Anharmonic zero-point energy of bromochlorophosphine

In dimensionless normal coordinates q ∈ ℝ⁶, without rotational and Coriolis terms, model bromochlorophosphine (SMILES ClPBr) by H = Σωᵢ(pᵢ² + qᵢ²)/2 + V₃ + V₄ + 2Σqᵢ⁶, with pᵢ = −i∂ᵢ. In cm⁻¹, ω₁ = 2370 (P–H stretch), ω₂ = 880 (bend), ω₃ = 807 (bend), ω₄ = 488 (P–Cl stretch), ω₅ = 383 (P–Br stretch) and ω₆ = 155 (bend), and

V₃ = −231q₁³ + 177q₁q₂² − 47q₁q₂q₄ + 210q₁q₃² − 35q₁q₃q₅ − 14q₂³ − 28q₂²q₃ − 26q₂²q₄ + 35q₂q₃q₅ − 24q₄³ − 17q₅³,
V₄ = 28q₁⁴ − 88q₁²q₂² − 98q₁²q₃² − 1.7(q₁²q₄² + q₄²q₅²) − 0.62q₁²q₅² + 0.58q₁²q₆² + 8.3q₂⁴ + 19q₂²q₃² + 1.2q₂²q₄² − 2.2q₂²q₆² + 11q₃⁴ + 0.71q₃²q₅² − 1.2q₃²q₆² + 1.7q₄⁴ − 1.6q₄²q₆² + 0.9q₅⁴.

These are the leading terms, rounded, of a fit to B3LYP/def2-TZVPP gradients, and the sextic wall is added by hand. Bound the lowest eigenvalue E. All claims are about this model, not about experiment.

Bounds, including any figure marked "at least", are rounded outwards (lower ones down, upper ones up), and the threshold for t is rounded up. Widths and percentages come from the printed numbers.

The wall is needed. Without it, the potential along q = t(1, 1, 0, 0, 0, 0) is 1625t² − 68t³ − 51.7t⁴, negative beyond t = 4.99, so a wave packet moved out there has arbitrarily low energy.

The harmonic ground state has energy 2541.5, plus ¾(28 + 8.3 + 11 + 1.7 + 0.9) + ¼(−88 − 98 − 3.4 − 0.62 + 0.58 + 19 + 1.2 − 2.2 + 0.71 − 1.2 − 1.6) = −5.9575 from V₄ and 22.5 from the wall. So E ≤ 2558.0425. At second order, V₃'s mean slopes lower this by 153²/4740 + 21²/1760 + 14²/1614 + 49²/976 + 25.5²/766 = 8.62, and its three-quantum states by 11.17 (5.63 from q₁³). The result, 2538.25, is no bound.

For polynomials Wᵢ(q), ‖(∂ᵢ + Wᵢ)ψ‖² ≥ 0 says that pᵢ² ≥ ∂ᵢWᵢ − Wᵢ². So E ≥ L if the potential plus Σωᵢ(∂ᵢWᵢ − Wᵢ²)/2 − L is a sum of squares. A semidefinite program finds W and Gram matrices of sizes 62 and 22, which are then made exact and checked. The slack is the distance from L to the best upper bound, 2537.21, relative to the 20.8 by which the harmonic state lies above that.

terms in Wᵢ | coefficients | L | slack | time
linear | 31 | 1758.5 | 3740% | 1.3 s
linear, and qᵢ², qᵢ³ | 42 | 2220.6 | 1520% | 1.3 s
any quadratic (without qᵢ³) | 116 | 2165.3 | 1790% | 1.8 s
cubic in qᵢ and one other mode | 162 | 2501.4 | 172% | 1.9 s
any cubic | 332 | 2527.2 | 48% | 5.4 s

Ritz's method gives E ≤ 2548.50 with up to 2 quanta (28 states), 2537.44 with up to 4 quanta (210 states), 2537.26 with up to 6 quanta (924 states) and 2537.21 with up to 10 quanta (8008 states).

The last certificate's largest terms are

W₁ ≈ 0.989q₁ − 0.096q₁² − 0.057 + 0.044q₃²
W₂ ≈ 1.002q₂ + 0.1q₁q₂ − 0.047q₁²q₂ − 0.025q₂q₃
W₃ ≈ 0.994q₃ + 0.13q₁q₃ − 0.052q₁²q₃ + 0.017q₃³
W₄ ≈ 1.009q₄ − 0.068 − 0.046q₄² − 0.015q₂²
W₅ ≈ 1.012q₅ − 0.042 − 0.042q₅² + 0.03q₂q₃
W₆ ≈ 1.024q₆ + 0.034q₆³ − 0.012q₂²q₆ − 0.007q₃²q₆

To first order, −231q₁³ calls for 3·(−231)/7110 = −0.097 as the coefficient of q₁² in W₁; the optimum has −0.096. The dual program is a relaxation: it minimizes the energy over moments of q that obey just these inequalities. The next table gives the fall in L when one Wᵢ alone is kept linear, and uncertified moments for linear W / cubic W / the best Ritz state.

mode | loss | ⟨q⟩ | ⟨q²⟩ | ⟨q⁴⟩
1 (2370) | 190 | −0.121 / 0.066 / 0.064 | 0.761 / 0.528 / 0.522 | 7.98 / 0.82 / 0.83
2 (880) | 7.9 | 0.035 / 0.024 / 0.023 | 0.866 / 0.504 / 0.498 | 9.95 / 0.77 / 0.73
3 (807) | 5.8 | 0.038 / 0.017 / 0.017 | 0.890 / 0.499 / 0.494 | 11.38 / 0.76 / 0.72
4 (488) | 10 | 0.069 / 0.094 / 0.089 | 0.582 / 0.502 / 0.493 | 1.29 / 0.75 / 0.72
5 (383) | 7.2 | 0.023 / 0.060 / 0.056 | 0.529 / 0.491 / 0.482 | 1.49 / 0.72 / 0.68
6 (155) | 1.8 | 0 | 0.499 / 0.471 / 0.460 | 0.61 / 0.67 / 0.61

Of the first row's slack, the second row (one-mode terms) removes 59%, and the fourth (those and pairs of modes) 95%. For this model of bromochlorophosphine, 2527.2 ≤ E ≤ 2537.21, a width of 0.39% of E. The harmonic value 2541.5 is too high by at least 4.2, and the second-order one is too high by at least 1.0. With the wall raised from 2, the same methods give [2552, 2574] (width 22) at 6 and [2624, 2670] (width 46) at 20.

Gaps and ratios use the printed bounds unless stated. Intermediate decimals and uncertified values are each rounded from full precision. The final lower bound is the row 'any cubic', and needs its whole certificate, not just the terms printed.